Two bosons and an impurity in a one-dimensional trap

Two identical bosons A of mass 3 and an atom B of mass 1 move on a continuous line, each in a harmonic trap with ħ = ω = 1. Pairs repel by gδ(x − x′), with g(AA) = 2 and g(AB) = 5. E is the lowest level of odd parity of the internal motion, without the centre of mass's ½.

Bounds are rounded outwards (lower ones down, upper ones up). Gaps come from the printed numbers.

In mass-scaled coordinates this is a plane oscillator, where a pair of reduced mass μ makes a δ line of strength γ = g√μ: 2√(3/2) = 2.4495 for AA and 5√(3/4) = 4.3301 for AB. Each ordering fills a wedge of angle φ, with cos²φ = (3/2) × (3/4)/3² = 1/8 (69.295°) for AAB and cos²φ = (3/4) × (3/4)/1² = 9/16 (41.410°) for ABA. Free levels are 2, 4, 4, 6, 6, 6, 8, 8, …, and hard cores on all three pairs give 1 + 180°/69.295° in AAB, so 2 ≤ E ≤ 3.598.

In the free state with (1, 0) quanta along and across AA, √π V = 2.4495 + 2 × 4.3301 × 1/8 ≈ 3.532, so first order estimates 2 + 3.532/√π = 3.993, beyond even the hard-core value.

Weinstein weakens each line by letting it act on only n Hermite modes. With G their free resolvent, each negative eigenvalue of 1/γ + G(ε) is a level lifted above ε. Take ε = 2.95 and the mode x exp(−x²/2), which leaves 1.45 for the motion across. On one line G = Γ(−0.475)/2Γ(0.025) = −0.04510. Between lines whose directions differ by θ, √π G = Σⱼ C(2j, j) 4⁻ʲ cos²ʲ⁻¹θ (cos²θ − 2j sin²θ)/(2j + 2 − ε):
AA and AB, θ = 69.295°: √(1/8) × [−1/0.95 − (13/16)/1.05 − (81/512)/3.05 − (205/8192)/5.05 − 0.00367/7.05 + …], so the whole series gives G = −0.37577
AB and the other AB, θ = 180° − 41.410°: −√(9/16) × [−1/0.95 − (5/32)/1.05 − (513/2048)/3.05 − 0.204/5.05 − 0.143/7.05 + …], so G = 0.57803.
On AA and the normalized sum of the AB modes (whose coupling to AA gains √2), 1/γ + G = [[0.40825 − 0.04510, −0.53142], [−0.53142, 0.23094 − 0.04510 + 0.57803]], with eigenvalues −0.0044 and 1.13. Of one free level under 2.95, none can stay, so E ≥ 2.95. At 3.01, [[0.417, −0.527], [−0.527, 0.796]] lifts zero of one, too few.

Rayleigh–Ritz with polynomials in each wedge's polar coordinates gives upper bounds. Gaps are relative to the shift from 2, about 0.971.
n | trial functions | lower | upper | gap | time
1 | 4 | 2.95 | 3.24 | 30% | 70 ms
2 | 12 | 2.9694 | 2.9744 | 0.51% | 80 ms
4 | 40 | 2.97083 | 2.97106 | 0.024% | 90 ms
8 | 84 | 2.971012 | 2.971044 | 0.0033% | 0.13 s
16 | 180 | 2.9710384 | 2.9710435 | 0.00053% | 0.25 s
32 | 288 | 2.97104260 | 2.97104348 | 9.1×10⁻⁵% | 0.63 s
So 2.97104260 ≤ E ≤ 2.97104348. Eight modes give 2.198 without AA (whose trial ⟨V⟩ is 0.336) and 2.638 without AB (whose trial ⟨V⟩ is 0.093).

The same methods enclose the other low levels of this symmetry.
level | free | bounds (lower at n = 8) | all cores hard
second | 4 | [4.88341, 4.88352] | 3 + 180°/69.295° ≈ 5.598 in AAB
third | 4 | [5.371048, 5.371052] | 1 + 360°/69.295° ≈ 6.195 in AAB
fourth | 6 | [6.81929, 6.81952] | 5 + 180°/69.295° ≈ 7.598 in AAB
fifth | 6 | [7.310938, 7.310957] | 3 + 360°/69.295° ≈ 8.195 in AAB
sixth | 6 | [7.717700, 7.717710] | 1 + 540°/69.295° ≈ 8.793 in AAB

Scaling all couplings:
g(AA), g(AB) | lower at n = 16 | upper
0.2, 0.5 | 2.1822261 | 2.1822262
1, 2.5 | 2.6653831 | 2.6653850
4, 10 | 3.2318077 | 3.2318169
20, 50 | 3.516644 | 3.516660